A moment hierarchy for spins 3/2 on a polyhedron of 20 pentagons

All 32 sites have spin s = 3/2. H = Σ J Sᵢ·Sⱼ over 50 bonds:
J = 1 on the path 1–2–…–32, 1–11, 1–26, 2–9, 3–27, 4–8, 5–28, 6–30, 7–32, 8–18, 10–17, 12–16, 13–26, 14–24, 15–22, 16–20, 19–32, 21–31, 23–30, 25–29
It has 1.8×10¹⁹ states and 8 site symmetries. Enclose its ground-state energy E₀.

Bounds are rounded outwards (lower ones down, upper ones up). Gaps and percentages come from the printed bounds.

Luttinger–Tisza. As a matrix, J + diag(μ) ⪰ 0 for μ = 2.11 on {1,4,9,15,20,23,27,31}, 2.26 on {2,3,21,22}, 2.23 on {5,10,11,14,19,24,28,32}, 2.34 on {6,7,12,13,17,18,25,29} and 2.85 on {8,16,26,30}. Then H + ½Σ μSᵢ² is a sum of squares, and E₀ ≥ −½Σ μ s(s+1) = −½(8×2.11×3.75 + 4×2.26×3.75 + 8×2.23×3.75 + 8×2.34×3.75 + 4×2.85×3.75) ≥ −138.53. With s² instead, unentangled states have ⟨H⟩ ≥ −83.12.

Or split H into solvable pieces and their symmetry images, and add up the minima. S(A) sums the spins on the sites A:
  0.5 S₈·S(4,7,9,18) ≥ −0.5×(3/2)×(6 + 1) = −5.25; likewise S₁₆·S(12,15,17,20), S₂₆·S(1,13,25,27) and S₃₀·S(6,23,29,31)
  0.5 S₁·S(2,11,26) ≥ −0.5×(3/2)×(9/2 + 1) = −4.125 [8 images]
  0.5 S₂·S(1,3,9) ≥ −0.5×(3/2)×(9/2 + 1) = −4.125; likewise S₃·S(2,4,27), S₂₁·S(20,22,31) and S₂₂·S(15,21,23)
  0.5 S₅·S(4,6,28) ≥ −0.5×(3/2)×(9/2 + 1) = −4.125 [8 images]
  0.5 S₆·S(5,7,30) ≥ −0.5×(3/2)×(9/2 + 1) = −4.125 [8 images]
Pairs in several pieces get their full J: 2×0.5 = 1 on 1–2, 1–11, 1–26, 2–3, 5–6, 5–28, 6–7, 6–30 (and pairs equivalent by symmetry). So E₀ ≥ −4×5.25 − 8×4.125 − 4×4.125 − 8×4.125 − 8×4.125 = −136.5. Luttinger–Tisza's optimum would make 0.5 S₆·S(5,7,30) ≈ −4.38, below its minimum.

Matrix-product states of spin 0 keeping 10, 30, 100 and 300 multiplets (220 s) certify E₀ ≤ −93.78, −97.54, −100.32 and −101.28. From below, minimize ⟨H⟩ over moments that obey ⟨O†O⟩ ≥ 0 for O in a growing span of operators, and two commutator conditions that any ground state meets. Quadratics are Sᵢ·Sⱼ, Sᵢ×Sⱼ and the symmetric traceless tensors SᵢᵃSⱼᵇ (also with i = j). Gaps are relative to the best trial energy, −101.28:
  the identity and the 32 spins, which is Luttinger–Tisza with the best μ (73 moments, <0.1 s): E₀ ≥ −138.23, gap 36%
  + quadratics on the 50 bonds (815 moments, 0.5 s): E₀ ≥ −109.61, gap 8.2%
  + ⟨[H, Sᵢ·Sⱼ×Sₖ]⟩ = 0 on connected sites, where it needs no new moments (815 moments, 0.5 s): no equation qualifies yet, so no gain
  + ⟨[O†, [H, O]]⟩ ≥ 0 on bonds (832 moments, 0.6 s): no gain at this precision
So −3.426 ≤ E₀/32 ≤ −3.165. Entanglement gains at least −83.12 + 101.28 = 18.16, and the enclosure's width, 8.33, is 46% of that.

The quadratics gain 28.62 in reaching −109.61. That bound falls to −121.24 (41% of the gain lost) without Sᵢ·Sⱼ, falls to −138.23 (100% of the gain lost) without Sᵢ×Sⱼ and barely changes without the tensors.

Uncertified mean ⟨Sᵢ·Sⱼ⟩ in the last relaxation (trial state in brackets), for 62 of the 496 pairs:
  distance 1: −2.29 (−2.15) on 8 pairs like 1–2, −2.24 (−1.88) on 8 pairs like 1–11, −2.05 (−1.97) on 8 pairs like 1–26, −2.13 (−1.90) on 2 pairs like 2–3, −2.27 (−1.92) on 8 pairs like 5–6, −2.19 (−2.38) on 4 pairs like 5–28, −2.42 (−2.62) on 4 pairs like 6–7
  distance 2: 0.76 (0.43) on 8 pairs like 1–3
  distance 3: −0.24 (0.34) on 4 pairs like 1–4
  distance 4: 0.16 (−0.15) on 8 pairs like 1–5
The pieces' gap of 35% arises as the trial state's unrounded correlations give 0.5 S₈·S(4,7,9,18) ≈ −3.7 against −5.25, 0.5 S₁·S(2,11,26) ≈ −3.0 against −4.125, 0.5 S₂·S(1,3,9) ≈ −3.1 against −4.125, 0.5 S₅·S(4,6,28) ≈ −3.1 against −4.125 and 0.5 S₆·S(5,7,30) ≈ −3.15 against −4.125.

With ⟨H⟩ at most the trial energy, quadratics and commutators certify that in any ground state ⟨Sᵢ·Sⱼ⟩, averaged over the 8 pairs like 1–11, is in [−3.42, 0.06], which leaves its sign open. Likewise S(S+1) ≤ 263.8, so the total spin is at most 15.